Ising model on the Shastry–Sutherland lattice, with J₁, J₂, J₃, J₆, J₇ and h

The infinite Shastry–Sutherland lattice has sites (1,−2), (−2,−1), (2,1), (−1,2), repeated with periods (6,0) and (0,6), with metric R² = x² + y². Each site has a spin σ = ±1, and H = Σ J σᵢσⱼ − Σ h σᵢ, counting each pair once, with couplings labelled by symmetry class.

class | R² | example | pairs per site
1 | 8 | (4,−1) to (2,1) | 1/2
2 | 10 | (2,1) to (−1,2) | 2
3 | 20 | (−2,−1) to (2,1) | 1
6 | 36 | (−4,1) to (2,1) | 2
7 | 58 | (−5,−2) to (2,1) | 2

Bound the ground-state energy per site, E₀, for (J₁, J₂, J₃, J₆, J₇, h) = (−5, −4, 3, −5, 5, 1) and (4, 3, 2, 3, −1, 7).

With spatial averages M = ⟨σ⟩ and C = ⟨σᵢσⱼ⟩, the energy per site is E = (1/2)J₁C₁ + 2J₂C₂ + J₃C₃ + 2J₆C₆ + 2J₇C₇ − hM. An inequality that holds in every state of a small cluster can be averaged over all the cluster's symmetry images. That makes it a linear constraint on these moments in any configuration, periodic or not. Below, a, b, c, … are the values on a cluster's sites, in order, and brackets give the classes of their pairs. Each step adds a constraint that the last optimum violates, and minimizes E again. The steps were picked from a wider search, with the final certificate known.

For (−5, −4, 3, −5, 5, 1), E = −M − (5/2)C₁ − 8C₂ + 3C₃ − 10C₆ + 10C₇. Term by term, E ≥ −69/2 at the moments (M, C₁, C₂, C₃, C₆, C₇) = (1, 1, 1, −1, 1, −1).
On the pair a (−5,−2), b (2,1) [in class 7], L₁ = ⟨(1−a)(1−b)⟩ = 1 − 2M + C₇ ≥ 0. It was −2 at the last optimum; now linear programming gives E ≥ −67/2 at (0, 1, 1, −1, 1, −1).
On the triangle a (1,−2), b (2,1), c (8,1) [ab in class 2; bc in 6; ac in 7], ⟨(a−b+c)²⟩ = 3 − 2C₂ − 2C₆ + 2C₇ ≥ 1, as the sum is odd, so L₂ = 1 − C₂ − C₆ + C₇ ≥ 0. It was −2; now E ≥ −35/2 at (0, 1, −1, −1, 1, −1).
On (1,−2), (−1,2), (1,4) [bc in 1; ab in 3; ac in 6], (a+b−c)² ≥ 1 gives L₃ = 1 − C₁ + C₃ − C₆ ≥ 0. It was −2; now E ≥ −27/2 at (0, 1, 1, −1, −1, −1).
On (1,−2), (8,1), (1,4) [ac in 6; ab, bc in 7], (a+b+c)² ≥ 1 gives L₄ = 1 + C₆ + 2C₇ ≥ 0. It was −2; now E ≥ −25/2 at (0, −1, −1, −1, 1, −1).
On (−2,−1), (2,1), (5,2) [bc in 2; ab in 3; ac in 7], (a+b+c)² ≥ 1 gives L₅ = 1 + C₂ + C₃ + C₇ ≥ 0. It was −2; now E ≥ −49/4 at (1/4, 0, 1/2, −1, 0, −1/2).
On (1,−2), (2,1), (−1,2) [ab, bc in 2; ac in 3], (a−b+c)² ≥ 1 gives L₆ = 1 − 2C₂ + C₃ ≥ 0. It was −1; now E ≥ −121/10 at (1/5, 1/5, 1/5, −3/5, 1/5, −3/5).
On a (1,−2), b (−2,−1), c (2,1), d (−1,2), e (5,2), f (−2,5) [ab, ac, bd, cd, ce, df in 2; ad, bc in 3; ae, cf in a further class 4, with R² = 32; bf, de in 6; af, be, ef in 7], ⟨(2a−b−c+d+e+2f−1)²⟩ = 13 − 8M − 10C₂ + 6C₃ − 2C₆ + 10C₇ ≥ 1, so L₇ = 6 − 4M − 5C₂ + 3C₃ − C₆ + 5C₇ ≥ 0. It was −4/5; now E ≥ −265/22 at (2/11, 3/11, 1/11, −5/11, 3/11, −7/11).
On (1,−2), (5,2), (−2,5) [ab in 4; ac, bc in 7], (a+b+c)² ≥ 1 gives 1 + 2C₇ + C₄ ≥ 0. On a (1,−2), b (−2,−1), c (2,1), d (−1,2), e (5,2) [ab, ac, bd, cd, ce in 2; ad, bc in 3; ae in 4; de in 6; be in 7], ⟨(b+c+e−a−d)²⟩ = 5 − 6C₂ + 4C₃ − 2C₆ + 2C₇ − 2C₄ ≥ 1, so 2 − 3C₂ + 2C₃ − C₆ + C₇ − C₄ ≥ 0. Adding these two cancels C₄ and leaves L₈ = 3 − 3C₂ + 2C₃ − C₆ + 3C₇ ≥ 0. It was −4/11; now E ≥ −12 at (1/6, 1/3, 0, −1/3, 1/3, −2/3).
On a (2,−5), b (−5,−2), c (1,−2), d (−2,−1), e (2,1), f (−1,2), g (5,2), k (−2,5), add these lines, whose means follow the arrows:
  −2(a + b + g + k) → −8M
  −(ac + bd + eg + fk) → −4C₂
  2(ab + ag + bk + gk) + af + be + ck + dg → 12C₇
Over 2⁸ states the least sum is −8, so L₉ = 2 − 2M − C₂ + 3C₇ ≥ 0. It was −1/3; now E ≥ −71/6 at (0, 1/3, 0, −1/3, 1/3, −2/3).
The certificate is E + 71/6 = (91/12)L₂ + (5/2)L₃ + (1/6)L₄ + (1/3)L₅ + (1/12)L₈ + (1/2)L₉, in which no term is negative. From above, a search of periodic cells suggests σ = −1 only where x − y ≡ 1, 3, 5, 9, 11, 17, 25, 31, 33 mod 36 (24-site cell). Per cell 4 of 12, 24 of 48, 16 of 24, 16 of 48 and 40 of 48 pairs are antiparallel, which matches the optimum, so E₀ = −71/6.
Relative to the ordering energy (a uniformly random configuration’s energy minus this one’s), 71/6, the gap went 192%, 183%, 48%, 14%, 5.6%, 3.5%, 2.3%, 1.8%, 1.4%, 0, and dropping one constraint reopens it to 82% (L₂), 35% (L₃), 1.4% (L₄), 5.6% (L₅), 0.56% (L₈) or 1.4% (L₉). For general couplings the multipliers are (J₁ + 6J₂ − 8J₃ − 20J₆ + 10J₇ − 6h)/12 on L₂, −J₁/2 on L₃, (4J₆ + 4J₇ − 2J₁ − 2J₃ − 3h)/6 on L₄, (J₁ + 3J₂ + J₃ − 2J₆ + J₇)/3 on L₅, (J₁ − 6J₂ + 4J₃ + 4J₆ − 2J₇)/12 on L₈ and h/2 on L₉. Varying h alone, the proof holds for 0 ≤ h ≤ 4/3.

For (4, 3, 2, 3, −1, 7), E = −7M + 2C₁ + 6C₂ + 2C₃ + 6C₆ − 2C₇. With L₁ to L₉, E ≥ −25 at (1, −1, −1, −1, −1, 1).
On (−4,1), (2,1) [in class 6], L₁₀ = ⟨(1−a)(1−b)⟩ = 1 − 2M + C₆ ≥ 0. It was −2; now E ≥ −18 at (0, −1, −1, −1, −1, 1).
On (1,−2), (2,1), (1,4) [ab, bc in 2; ac in 6], (a+b+c)² ≥ 1 gives L₁₁ = 1 + 2C₂ + C₆ ≥ 0. It was −2; now E ≥ −13 at (1, −1, −1, −1, 1, 1).
On (4,−1), (2,1) [in class 1], L₁₂ = ⟨(1−a)(1−b)⟩ = 1 − 2M + C₁ ≥ 0. It was −2; now E ≥ −12 at (0, −1, 0, −1, −1, 1).
On the sites of L₄, (a−b+c)² ≥ 1 gives L₁₃ = 1 + C₆ − 2C₇ ≥ 0. It was −2; now E ≥ −10 at (0, −1, 0, −1, −1, 0).
On the sites of L₃, (a+b+c)² ≥ 1 gives L₁₄ = 1 + C₁ + C₃ + C₆ ≥ 0. It was −2; now E ≥ −19/2 at (1/2, 0, −1/2, −1, 0, 1/2).
On the sites of L₆, (a+b+c)² ≥ 1 gives L₁₅ = 1 + 2C₂ + C₃ ≥ 0. It was −1; now E ≥ −25/3 at (1/3, −1/3, −1/3, −1/3, −1/3, 1/3).
On a (1,−2), b (2,1), c (−1,2), d (1,4) [cd in 1; ab, bc, bd in 2; ac in 3; ad in 6], ⟨(a+b+c+d−1)²⟩ = 5 − 8M + 2C₁ + 6C₂ + 2C₃ + 2C₆ ≥ 1, so L₁₆ = 2 − 4M + C₁ + 3C₂ + C₃ + C₆ ≥ 0. It was −4/3; now E ≥ −7 at (1/7, −5/7, −1/7, 3/7, −5/7, 1/7).
On a (1,−2), b (−2,−1), c (−4,1), d (2,1), e (−1,2), f (1,4), add:
  −2(a + b + c + d + e + f) → −12M
  2(bc + ef) → 4C₁
  2(ab + ad + be + ce + de + df) → 12C₂
  2(ae + bd) → 4C₃
  5af + 2cd → 7C₆
  2bf − (ac + cf) → 0, in a further class 5, with R² = 34
Over 2⁶ states the least sum is −9, so L₁₇ = 9 − 12M + 4C₁ + 12C₂ + 4C₃ + 7C₆ ≥ 0. It was −4/7; now E ≥ −61/9 at (1/9, −7/9, −1/9, 5/9, −7/9, 1/9).
On a (1,−2), b (−2,−1), c (4,−1), d (2,1), e (−1,2), f (5,2), g (1,4), k (−2,5), l (4,5), add:
  −2(a + b + c + e + f + g + k + l) → −16M
  2(cd + eg) → 4C₁
  ab + fl → 2C₂
  2(ae + fg) → 4C₃
  2(ag + bc + bk + cl + ef + kl) → 12C₆
  −(al + bf) → −2C₇
  2af − 2dk → 0, in class 4
Over 2⁹ states the least sum is −12, so L₁₈ = 6 − 8M + 2C₁ + C₂ + 2C₃ + 6C₆ − C₇ ≥ 0. It was −2/9; now E ≥ −47/7 at (1/7, −5/7, −1/7, 4/7, −5/7, 1/7).
The certificate is E + 47/7 = (3/14)L₁₀ + (5/7)L₁₁ + (6/7)L₁₃ + (5/14)L₁₇ + (2/7)L₁₈. Take σ = −1 only where 6x + y ≡ 1, 2, 4, 5, 13, 14, 16, 17, 25, 26, 28, 29 mod 42 (28-site cell). Per cell 8 of 14, 32 of 56, 14 of 28, 48 of 56 and 24 of 56 pairs are antiparallel, and the moments are (1/7, −1/7, −1/7, 0, −5/7, 1/7), so E₀ = −47/7.
Relative to the ordering energy, 47/7, the gap went 272%, 168%, 94%, 79%, 49%, 41%, 24%, 4.3%, 0.95%, 0, and dropping one constraint reopens it to 0.53% (L₁₀), 4.3% (L₁₁), 19% (L₁₃), 2.4% (L₁₇) or 0.95% (L₁₈). The simpler choice of σ = −1 only where 3x + y ≡ 1, 11 mod 12 (8-site cell) has moments (0, −1, 0, 1, −1, 0), so the certificate's nonzero term is L₁₇ = 2, and it lies (5/14)·2 = 5/7 above the lower bound.

The searches whose results were kept took 1 s.